Relaxation rate of a birth–death process with saturating self-activation

A count n = 0, 1, 2, … rises by one at rate b(n) = 6 + 8n/(n + 3) (inflow + saturating self-activation) and falls by one at rate d(n) = 0.25n(n + 6) + 40n/(n² + 36) (recombination with an excess partner + substrate-inhibited removal). Bound the generator's gap Δ, with no cut-off on n.

Bounds are rounded outwards (lower ones down, upper ones up), and the constant B in Hardy's inequality is rounded up. Percentages come from the printed bounds.

For any observable f, the differences f(n+1) − f(n) decay under a tridiagonal matrix whose row n is −d(n), a(n) = b(n) + d(n+1), −b(n+1). Constants drop out, so its lowest level is Δ. A positive trial vector with successive ratios v(n) gives Chen's Barta-type bound Δ ≥ inf κ(n), κ = a(n) − d(n)/v(n−1) − b(n+1)v(n).
With v = 1, κ = (2n⁷ + 25n⁶ + 261n⁵ + 1651n⁴ + 8201n³ + 35072n² + 134772n + 53136)/[4(n + 3)(n + 4)(n² + 36)(n² + 2n + 37)], and runs 123/148, 1.97, 157/60, 3.09, 3.52, 969/244, …. Its least value is at n = 0, so Δ ≥ 123/148.

From π(n+1)/π(n) = b(n)/d(n+1), the equilibrium π runs 0.0754, 0.1599, 0.2132, 0.2083, 0.1593, 0.0989, 0.0510, 0.0222, 0.0082, 0.0026, …, with median 3. Hardy's inequality gives Δ ≥ 1/(4B), where B is the largest product of a tail's probability and the resistance Σ1/(πb) between it and the median. From the unrounded π, the largest on each side are 0.235 × 1.29 for n ≤ 1 and 0.184 × 1.07 for n ≥ 5. So Δ ≥ 1/(4 × 0.304) ≥ 0.822.

To force κ ≥ x, take p(n) = b(n+1)v(n) from the pivots p(n) = a(n) − x − b(n)d(n)/p(n−1). Long values of b, d and a are shown to five digits, but used unrounded:
n | b | d | a | p at x = 2.79, rounded down | at 2.81, up
0 | 6 | 0 | 1307/148 | 6.04 | 6.03
1 | 8 | 419/148 | 14 | 7.46 | 7.44
2 | 9.2 | 6 | 1117/60 | 8.42 | 8.39
3 | 10 | 113/12 | 300/13 | 9.1 | 9.05
4 | 74/7 | 170/13 | 27.600 | 9.61 | 9.52
5 | 11 | 4155/244 | 97/3 | 10 | 9.85
6 | 34/3 | 64/3 | 7625/204 | 10.4 | 10.1
7 | 11.6 | 1771/68 | 42.8 | 10.9 | 10.1
8 | 130/11 | 31.2 | 48.645 | 12 | 9.33
9 | 12 | 1915/52 | 934/17 | – | 4.77
10 | 158/13 | 730/17 | 61.706 | – | −50.5
As p(8) ≥ b(9), continue with v = 1. Then κ(9 + j) − 2.79 ≥ (25j⁷ + 1748j⁶ + 53874j⁵ + 945212j⁴ + 10152493j³ + 66517120j² + 245721144j + 393490656)/[50(j + 12)(j + 13)(j² + 20j + 136)(j² + 18j + 117)] ≥ 0, so Δ ≥ 2.79. The pivot −50.5 shows that a finite block has a level at or below 2.81, so Δ ≤ 2.81.

The same two tests, with x optimized:
pivots kept | tail v | Δ ≥ | Δ ≤ | width over the best upper bound | seconds
2 | 1 | 1.64 | 6.01 | 156% | 0.4
4 | 1 | 2.42 | 3.86 | 51% | 0.4
6 | 1 | 2.714 | 3.09 | 13% | 0.4
8 | 1 | 2.789 | 2.849 | 2.1% | 0.4
10 | 1 | 2.79922 | 2.8045 | 0.19% | 0.4
12 | 1 | 2.79993 | 2.80021 | 0.010% | 0.4
14 | 1 | 2.79997 | 2.79998 | <0.001% | 0.4

So 2.79997 ≤ Δ ≤ 2.79998, a width of under 0.001% of the upper bound. Hardy reaches 29% of that bound, and v = 1 reaches 30%. The test function n has ⟨b⟩/Var n ≈ 9.52/3.24, about 1.05 times that bound (uncertified).